Zero-point isotope shift between ⁴⁰Ca³¹P and ⁴⁴Ca³¹P

The ²Π state of ⁴⁰Ca³¹P, not rotating and with electron spin ignored, is modelled in cm⁻¹ on the whole line by

H = −1.6327 d²/dx² + V, V = 19450y² + 400y³ − 200y⁴ − 400y⁵, y = 1 − e⁻ˣ < 1.

Here x = 1.3(r − 2.523) for a bond length r in Å, and the reduced mass 17.4493 u gives the kinetic coefficient K = 1.6327. V was fitted to B3LYP/def2-TZVPP energies from 2.26 to 2.93 Å (rms error 2 cm⁻¹ about its unrounded minimum) and made to keep a single well outside that range; the rounded numbers define H.

For ⁴⁴Ca³¹P (reduced mass 18.17 u) V is the same and K = 1.56794. With E(K) the lowest eigenvalue, bound Δ = E(1.6327) − E(1.56794), and the rms spread of r in ⁴⁰Ca³¹P. All claims are about this model, not about experiment.

Bounds, including derived ones and any figure marked "at least", are rounded outwards (lower ones down, upper ones up). Percentages of Δ come from the printed bounds, and ⟨V⟩ is the printed upper bound less the kinetic energy.

Sturm's theorem gives V ≥ 19212(y + 0.00012)² − 0.03, a Morse curve, so at each K used below

E(K) ≥ 1.00012√(19212K) − K/4 − 0.03.

This is 176.69 for ⁴⁰Ca³¹P and 173.15 for ⁴⁴Ca³¹P. The state exp(−px − be⁻ˣ) has kinetic energy Kp/2. For ⁴⁰Ca³¹P, p = 108.62 and b = 109.1 give 88.671937 and ⟨V⟩ ≈ 89.117763, so E ≤ 177.789700, with energy variance 0.1024. For ⁴⁴Ca³¹P, p = 110.91 and b = 111.4 give 86.950113 and ⟨V⟩ ≈ 87.286060, so E ≤ 174.236173, with energy variance 0.1108. From V ≥ 19200y², the next levels are at least 527.4 and 516.9. Temple's inequality subtracts 0.1024/349.61 and 0.1108/342.66, leaving the lower bounds 177.789406 and 174.235849.

Subtracting gives 2.4 ≤ Δ ≤ 4.7 with the Morse bound. But H is linear in K, so E(K) is concave, and the slope Δ/0.06476 lies between those of chords reaching a distance h further out on either side, to fictitious masses. Errors in E are then multiplied by 0.06476/h, while curvature costs more as h grows. With h = 0.2, the Morse formula gives E(1.8327) ≥ 187.17 and E(1.36794) ≥ 161.76, so

(187.17 − 177.7897)/0.2 ≤ Δ/0.06476 ≤ (174.236173 − 161.76)/0.2, or 3.0 ≤ Δ ≤ 4.1.

The table repeats this with three grades of bound on E, each also calculated at the fictitious masses. The last multiplies the trial state by a sextic in y (4 ms per mass), which gives [177.7895775, 177.7895776] and [174.2360430, 174.2360431] for the two real ones.

Δ from | Morse | Temple | Temple, 7 functions
subtraction | [2.4, 4.7] | [3.55323, 3.55386] | [3.5535344, 3.5535346]
h = 0.8 | [3.0, 4.3] | [3.1, 4.3] | [3.1, 4.3]
h = 0.2 | [3.0, 4.1] | [3.41, 3.72] | [3.41, 3.72]
h = 0.06 | [2.2, 4.8] | [3.48, 3.63] | [3.48, 3.63]
h = 0.02 | [−0.1, 7.1] | [3.505, 3.603] | [3.507, 3.602]
h = 0.003 | [−21, 27] | [3.509, 3.599] | [3.516, 3.592]

With the Morse bound, chords at h = 0.2 narrow the width from 65% of Δ to 31%. With Temple's, subtraction (0.018% of Δ) beats the best chords (2.5%, at h = 0.003). With 7 functions, subtraction (5.6×10⁻⁶% of Δ) beats the best chords (2.1%, at h = 0.003). The table's best ends give 3.5535344 ≤ Δ ≤ 3.5535346 cm⁻¹. The harmonic rule √19450·(√1.6327 − √1.56794) = 3.569895 is too high by at least 0.016; less the Morse term 0.06476/4 it is 3.553705, too high by at least 0.00017.

The slope dE/dK is ⟨−d²/dx²⟩. Chords to K = 1.6327 ± 0.002, with 11 functions, put it between 54.303 and 54.337, so Heisenberg's inequality gives Var x ≥ 1/(4·54.337). In the other direction, the sum rule Σₙ(Eₙ − E₀)|x₀ₙ|² = 1.6327 gives Var x ≤ 1.6327/(E₁ − E₀). From V ≥ 19200y², E₂ ≥ 875, and Lehmann's method with 10 functions proves E₁ − E₀ ≥ 353.184. Dividing by the scale 1.3 Å⁻¹, the rms spread of r in ⁴⁰Ca³¹P lies in [5.217, 5.231] pm. A grid solution has 5.224 pm, with 0.44% of the sum rule beyond n = 1 (both uncertified). The harmonic value 5.2064 pm is too low by at least 0.010 pm.

Gaps and ratios use the printed bounds unless stated. Intermediate decimals and uncertified values are each rounded from full precision.